Ground-state energy of soft matter on a line with the double-Gaussian potential exp(−0.8r²) − 0.5 exp(−1.6r²)

Identical classical particles lie on a line at mean density 1, with the pair energy v(r) = exp(−0.8r²) − 0.5 exp(−1.6r²). They may coincide. Bound e₀, the infimum of the energy per particle e over all periodic configurations, with any cell and any number of particles in it.

Bounds are rounded outwards (lower ones down, upper ones up). Unless stated otherwise, gaps come from the printed bounds.

Poisson summation gives, for any smooth and rapidly falling radial h,
e = [ĥ(0) − h(0)]/2 + ½ Σ n (v − h)(r) + ½ Σ m ĥ(k),
where n is the mean number of partners at distance r, m ≥ 0 is the Bragg intensity at |k| > 0 (1 for each reciprocal vector of a lattice), and transforms use exp(−2πik·x). The first term is Cohn and Kumar's bound if h ≤ v and ĥ ≥ 0. Numerically v̂(0) = 1.281, and v̂ dips to −0.062 at k = 0.53, so h = v isn't allowed. The evenly spaced crystal has its first Bragg shell at 1.000, and putting that at the dip would take (1.000/0.53) = 1.9 particles per site.

The best trial crystal from a wider scan, and four of its rivals, with each pair on a site costing v(0) = 0.5. Both v and e use the unrounded r, and e covers all shells, with the tail bounded.
crystal | per site | first three r (n) on other sites | v(r) | e, at most
evenly spaced | 2 | 2 (4), 4 (4), 6 (4) | 0.0399, 2.76×10⁻⁶, <10⁻¹² | 0.32987
evenly spaced | 1 | 1 (2), 2 (2), 3 (2) | 0.348, 0.0399, 0.000746 | 0.3891
evenly spaced | 3 | 3 (6), 6 (6), 9 (6) | 0.000746, <10⁻¹², <10⁻¹² | 0.503
evenly spaced | 4 | 4 (8), 8 (8), 12 (8) | 2.76×10⁻⁶, <10⁻¹², <10⁻¹² | 0.751
evenly spaced | 5 | 5 (10), 10 (10), 15 (10) | 2.1×10⁻⁹, <10⁻¹², <10⁻¹² | 1.001

A certificate of degree 3. With x = 0.25πr² and y = πk²/0.25, the transform takes x, x², x³ times e⁻ˣ to 0.5 − y, 0.75 − 3y + y², 1.875 − 11.25y + 7.5y² − y³ times 0.25^(−1/2) e⁻ʸ. So
h = (0.49995 + 0.14175x + 0.053769x² − 0.01809x³) e⁻ˣ has
ĥ = 0.25^(−1/2) (0.577233 − 0.0995445y − 0.081906y² + 0.01809y³) e⁻ʸ.
Interval arithmetic proves h ≤ v and ĥ ≥ 0. It's nearly tight at r = 0 (v = 0.5000, h = 0.5000), r = 1.9 (v = 0.05414, h = 0.05411) and k = 0.53 (ĥ = 5.5×10⁻⁵). With ĥ(0) = 1.1545 it gives e₀ ≥ 0.3272.

Higher degrees, verified in the same way, with the best of five widths. Gaps are relative to the correlation energy, 0.3106, by which the upper bound undercuts the 0.6405 of uncorrelated particles. The shells (uncertified) are the first with a weight over 0.001 in the relaxed optimum, the cheapest n, m ≥ 0 that obey Poisson's formula to that degree. No configuration need have them.
degree | x/πr² | r (n) | k (m) | lower bound | gap | seconds (for that width)
3 | 0.25 | 0 (0.89), 1.898 (3.84) | 0.53 (2.03) | 0.32738 | 0.80% | 0.04
7 | 0.25 | 0 (0.9), 1.9 (3.8), 3.8 (3.8) | 0.526 (2), 1.053 (2) | 0.32787 | 0.64% | 0.07
15 | 0.4 | 0 (0.9), 1.9 (3.8), 3.799 (3.8) | 0.526 (2), 1.053 (2) | 0.32787 | 0.64% | 0.1
Degrees 27 and 41 gave no better verified bound. So 0.32787 ≤ e₀ ≤ 0.32987.

The gap, from unrounded values, shell by shell in the best trial state:
shell | n or m | share of gap
r = 0 | 1 | under 0.1%
r = 2 | 4 | 0.8%
r = 4 | 4 | 4.3%
k = 0.5 | 2 | 24.8%
k = 1 | 2 | 65.7%
k = 1.5 | 2 | 4.4%
Farther shells supply under 0.1%.

The last h also proves e₀ ≥ 0.57787ρ − 0.25 at every density ρ. If no two particles are closer than r₀, h ≤ v is only needed beyond it, and degree 41 gives e ≥ 0.32829 for r₀ = 0.05, e ≥ 0.32951 for r₀ = 0.1 and e ≥ 0.33426 for r₀ = 0.2. So no configuration that keeps all particles 0.2 apart can reach e₀.

The relaxed optimum ignores that particles are indivisible. Its shells, unrounded, give the count X in a random interval of length 3.8 the variance 0.003, but an integer with that mean has at least 0.16. Averaging (X − 3)(X − 4) ≥ 0 gives Yamada's condition Σ n γ(r) ≥ 10.8, where γ is the overlap of two such windows, which ends at r = 3.8. So h + λγ ≤ v adds 5.4λ to the bound. With λ ≈ 0.0082 and a new h of degree 15, 0.32818 ≤ e₀ ≤ 0.32987, which closes 16% of the gap. The first shells move to r (n) = 0 (0.9), 1.89 (3.56), 2.087 (0.25), 3.717 (1.84).